Thermal magnetization of the spin-½ Ising antiferromagnet in a tilted field on the sawtooth chain at T = 4

The infinite sawtooth chain has sites A and B in each cell (x). The bonds are A–A(1), A–B, A–B(−1) and their translates, where a bare letter means cell 0. Each site has Pauli matrices X, Y, Z, and H is the sum of ZᵢZⱼ over bonds and −Xᵢ − 2 Zᵢ over sites. Bound ⟨Z₁⟩, where spin 1 is on A, in any equilibrium state at temperature T = 4 that has all of H's symmetries.

Bounds are rounded outwards (lower ones down, upper ones up), unless marked "about". Gaps come from the printed numbers.

In equilibrium no local operator a can lower the free energy, which gives the energy–entropy balance ⟨a†[H,a]⟩/T ≥ ⟨a†a⟩ ln(⟨a†a⟩/⟨aa†⟩). The right side is convex, and so at least its tangent (1 + t)⟨a†a⟩ − c⟨aa†⟩ whenever c ≥ eᵗ.

Number the nearby sites 2 = A(1), 3 = A(−1), 4 = B, 5 = B(−1), 6 = A(2), 7 = B(1). Then [H, X₁] = 2iY₁Z₂ + 2iY₁Z₃ + 2iY₁Z₄ + 2iY₁Z₅ − 4iY₁ and [H, Z₁] = 2iY₁, and so on. Symmetry, with complex conjugation, reduces the averages needed below to m₁ = ⟨Z₁⟩, m₂ = ⟨Z₁Z₂⟩, m₃ = ⟨X₁⟩, m₄ = ⟨X₁Z₂⟩, m₅ = ⟨Z₁Z₄⟩, m₆ = ⟨Z₄⟩, m₇ = ⟨Z₁Z₂Z₃⟩, m₈ = ⟨Z₁Z₂Z₅⟩, m₉ = ⟨Z₁Z₂Z₄⟩, m₁₀ = ⟨Z₂Z₃⟩, m₁₁ = ⟨Z₂Z₅⟩ and m₁₂ = ⟨X₁Z₄⟩. Each inequality is scaled to whole numbers.

For a lower bound:
a = X₂ + iY₂ − Z₁X₂ − iZ₁Y₂ has ⟨a†a⟩ = 4 − 8m₁ + 4m₂, ⟨aa†⟩ = 4 − 4m₂ and ⟨a†[H,a]⟩ = −24 + 56m₁ − 32m₂ + 8m₃ − 8m₄ − 24m₅ + 16m₆ + 8m₇ + 8m₈ + 8m₉ − 8m₁₀ − 8m₁₁, and with t = −1/8, c = 23/26 gives −155 + 546m₁ − 391m₂ + 52m₃ − 52m₄ − 156m₅ + 104m₆ + 52m₇ + 52m₈ + 52m₉ − 52m₁₀ − 52m₁₁ ≥ 0.
a = X₂ + iY₂ + Z₂ has ⟨a†a⟩ = 3 − 2m₁ + 2m₃, ⟨aa†⟩ = 3 + 2m₁ − 2m₃ and ⟨a†[H,a]⟩ = −4 + 14m₁ − 8m₂ + 4m₄ − 8m₅ + 8m₆ + 4m₁₂, and with t = 1/2, c = 5/3 gives −3 + 59m₁ − 12m₂ − 38m₃ + 6m₄ − 12m₅ + 12m₆ + 6m₁₂ ≥ 0.
a = X₂ + iY₂ + Z₁X₂ + iZ₁Y₂ has ⟨a†a⟩ = 4 − 4m₂, ⟨aa†⟩ = 4 + 8m₁ + 4m₂ and ⟨a†[H,a]⟩ = −8 + 8m₁ + 8m₃ − 8m₅ + 16m₆ − 8m₇ − 8m₈ − 8m₉ + 8m₁₀ + 8m₁₁, and with t = 1/2, c = 5/3 gives −2 + 23m₁ + 19m₂ + 3m₃ − 3m₅ + 6m₆ − 3m₇ − 3m₈ − 3m₉ + 3m₁₀ + 3m₁₁ ≥ 0.
a = X₁X₂ + iX₁Y₂ + iY₁X₂ − Y₁Y₂ has ⟨a†a⟩ = 4 − 8m₁ + 4m₂, ⟨aa†⟩ = 4 + 8m₁ + 4m₂ and ⟨a†[H,a]⟩ = −32 + 80m₁ − 48m₂ + 8m₃ − 8m₄ − 48m₅ + 32m₆ + 16m₇ + 16m₈ + 16m₉ − 16m₁₀ − 16m₁₁, and with t = 1/2, c = 5/3 gives −11 + 68m₁ − 17m₂ + 3m₃ − 3m₄ − 18m₅ + 12m₆ + 6m₇ + 6m₈ + 6m₉ − 6m₁₀ − 6m₁₁ ≥ 0.
The positive operator (1 − Z₄)(1 − Z₂) gives 1 − m₁ + m₅ − m₆ ≥ 0.
Added with weights 2, 8, 55, 10, 748, these make 194 + 2761m₁ − 3m₂ − 5m₃ − 86m₄ − 5m₅ + 6m₆ − m₇ − m₈ − m₉ + m₁₀ + m₁₁ + 48m₁₂ ≥ 0. As no m exceeds 1 in size, m₁ ≥ −32/251, about −0.127.

For an upper bound:
a = X₂ − iY₂ has ⟨a†a⟩ = 2 + 2m₁, ⟨aa†⟩ = 2 − 2m₁ and ⟨a†[H,a]⟩ = 8 − 8m₂ + 2m₃ − 8m₅ − 8m₆, and with t = 3/2, c = 9/2 gives 12 − 28m₁ − 4m₂ + m₃ − 4m₅ − 4m₆ ≥ 0.
The positive operator (1 − Z₃)(1 − Z₁) gives 1 − 2m₁ + m₂ ≥ 0.
The positive operator (1 + Z₂Z₄)(1 + Z₁Z₄) gives 1 + m₂ + 2m₅ ≥ 0.
Added with weights 1, 2, 2, these make 16 − 32m₁ + m₃ − 4m₆ ≥ 0. As no m exceeds 1 in size, m₁ ≤ 21/32, about 0.656.

Imposing this for every a on k connected sites, at 12 equally spaced t up to ±1.375, with stationarity and positive density matrices on k + 1 sites, is a semidefinite program. Gaps are relative to a 14-site cluster's uncertified 0.19.
k | shapes of k sites | unknown averages | m₁ ≥ | m₁ ≤ | gap | time
1 | 2 | 13 | −0.185 | 0.476 | 348% | 0.3 s
2 | 2 | 70 | 0.073 | 0.295 | 117% | 0.3 s
3 | 4 | 340 | 0.140 | 0.235 | 50% | 16 s

At k = 3, the range is [−0.986, 0.821] without the balance inequalities, [0.081, 0.300] with only the negative t, [0.119, 0.247] with only the positive t, and [0.136, 0.237] with four t up to ±1.125. Leaving out stationarity gives [0.128, 0.251]. At other temperatures, with the t spaced to suit, it is [0.091, 0.103] at T = 16, [0.133, 0.170] at T = 8, [0.076, 0.259] at T = 2 and [0.031, 0.222] at T = 1.